Rydberg blockade on a 10-site fragment of the face-centred cubic lattice, at detuning Δ = 4

Among 10 atoms, the blockaded pairs are 1–3, 1–4, 2–7, 2–8, 3–4, 3–5, 3–9, 4–6, 4–9, 5–6, 5–7, 6–8, 7–8, 7–10, 8–10. No such pair may be doubly excited. In units of half the Rabi frequency, H = −Σ σˣᵢ − Δk on the allowed configurations, where k counts excited atoms and Δ = 4. Bound the lowest energy E₀.

Bounds, including those on Hψ/ψ, ⟨k⟩ and the cliques' levels, are rounded outwards (lower ones down, upper ones up). Widths come from the printed bounds.

Keeping the blockade only inside the cliques {1,3,4}, {2,7,8}, {5,6}, {9}, {10} enlarges the space, which can only lower the energy. Each clique is then a superatom whose drive grows as √size, with lowest level −(4 + √(16 + 4×3))/2 > −4.646, −(4 + √(16 + 4×2))/2 > −4.45 and −(4 + √(16 + 4×1))/2 > −4.237, so E₀ ≥ −2×4.646 − 4.45 − 2×4.237 = −22.216.

Off-diagonal elements are ≤ 0, so E₀ ≥ min Hψ/ψ for any ψ > 0 (Barta). The N(k) configurations with k excitations leave at most F(k) atoms free to be excited. Take ψ = 2.2ᵏ. Then Hψ/ψ (last column) is lowest for an excited set that leaves the most free:
k | N | such a set | its free atoms | F | −k/2.2 − 4k − 2.2F ≥
0 | 1 | {} | {1…10} | 10 | −22
1 | 10 | {1} | {2,5…10} | 7 | −19.86
2 | 30 | {1,9} | {2,5,6,7,8,10} | 6 | −22.11
3 | 30 | {1,2,9} | {5,6,10} | 3 | −19.97
4 | 13 | {1,2,9,10} | {5,6} | 2 | −22.22
5 | 2 | {1,2,5,9,10} | {} | 0 | −22.28
So this ψ gives E₀ ≥ −22.28. From above, ψ = 5.2ᵏ weights the rows by N×27.04ᵏ, mostly k = 3 (1.63%), k = 4 (19.05%) and k = 5 (79.26%). The unrounded weights give ⟨k⟩ ≥ 4.775, so E₀ ≤ −(4 + 2/5.2)⟨k⟩ ≤ −20.93.

Now let ψ be any function of k. Barta gives E₀ ≥ −22.11 if every ratio r(k) = ψ(k+1)/ψ(k) has F(k)r(k) ≤ 22.11 − 4k − k/r(k−1). Rounding each down:
  r(0) = 22.11/10 → 2.211
  r(1) = (22.11 − 4 − 1/2.211)/7 → 2.5225
  r(2) = (22.11 − 8 − 2/2.5225)/6 → 2.2195
  r(3) = (22.11 − 12 − 3/2.2195)/3 → 2.9194
  r(4) = (22.11 − 16 − 4/2.9194)/2 → 2.3699
and finally 22.11 − 20 − 5/2.3699 ≈ 0.00021 ≥ 0. This is a tridiagonal eigenproblem with squared off-diagonals (k+1)F(k) = 10, 14, 18, 12, 10. Rayleigh's upper bound replaces F(k) by its mean (k+1)N(k+1)/N(k), giving 10, 2²×30/10 ≈ 12.0, 3²×30/30 ≈ 9.00, 4²×13/30 ≈ 6.93, 5²×2/13 ≈ 3.85.

Or each excited atom brings its own factor:
atoms | neighbours | factor | true occupation ≈
1, 2, 9, 10 | 1: {3,4} | 4.03 | 0.95
5, 6 | 5: {3,6,7} | 2.22 | 0.45
3, 4, 7, 8 | 3: {1,4,5,9} | 0.22 | 0.0001
Of the 86 configurations, none is worse than the first of these three:
  {3,6,7} excited, none free: −12 − 2/0.22 − 1/2.22 ≥ −21.542
  {1,6,7,9} excited, none free: −16 − 2/4.03 − 1/2.22 − 1/0.22 ≥ −21.493
  {1,2,5,9,10} excited, none free: −20 − 4/4.03 − 1/2.22 ≥ −21.444
So E₀ ≥ −21.542, against −22.28 with one factor.

Barta's and Rayleigh's bounds, each optimized separately, with parameters counted after symmetry and widths relative to the 1.395074 that driving provably gains below −20:
  ψ(k), from the two tridiagonal eigenvalues (5 parameters): [−22.1099, −20.9394], 84%
  a factor per excited atom (3 parameters): [−21.4431, −21.3950], 3.4%
  × a function of k (7 parameters): [−21.4019, −21.3950], 0.49%
  × a factor per free atom (9 parameters): [−21.39528, −21.39507], 0.015%
  × second-neighbour pair factors (13 parameters): [−21.395078, −21.395074], <0.001%
  eigenvector (all 86 configurations): [−21.395075, −21.395074]

Eigenvectors also give E₀ ≥ −20.2253 at Δ = 3.75 and −22.5728 at 4.25. By concavity in Δ, the ground state's ⟨k⟩ lies between 4(21.395074 − 20.2253) = 4.679096 and 4(22.5728 − 21.395074) = 4.710904. So a measurement finds one of the 2 maximum independent sets with probability ≥ ⟨k⟩ − 4 ≥ 0.679096 (numerically 0.73).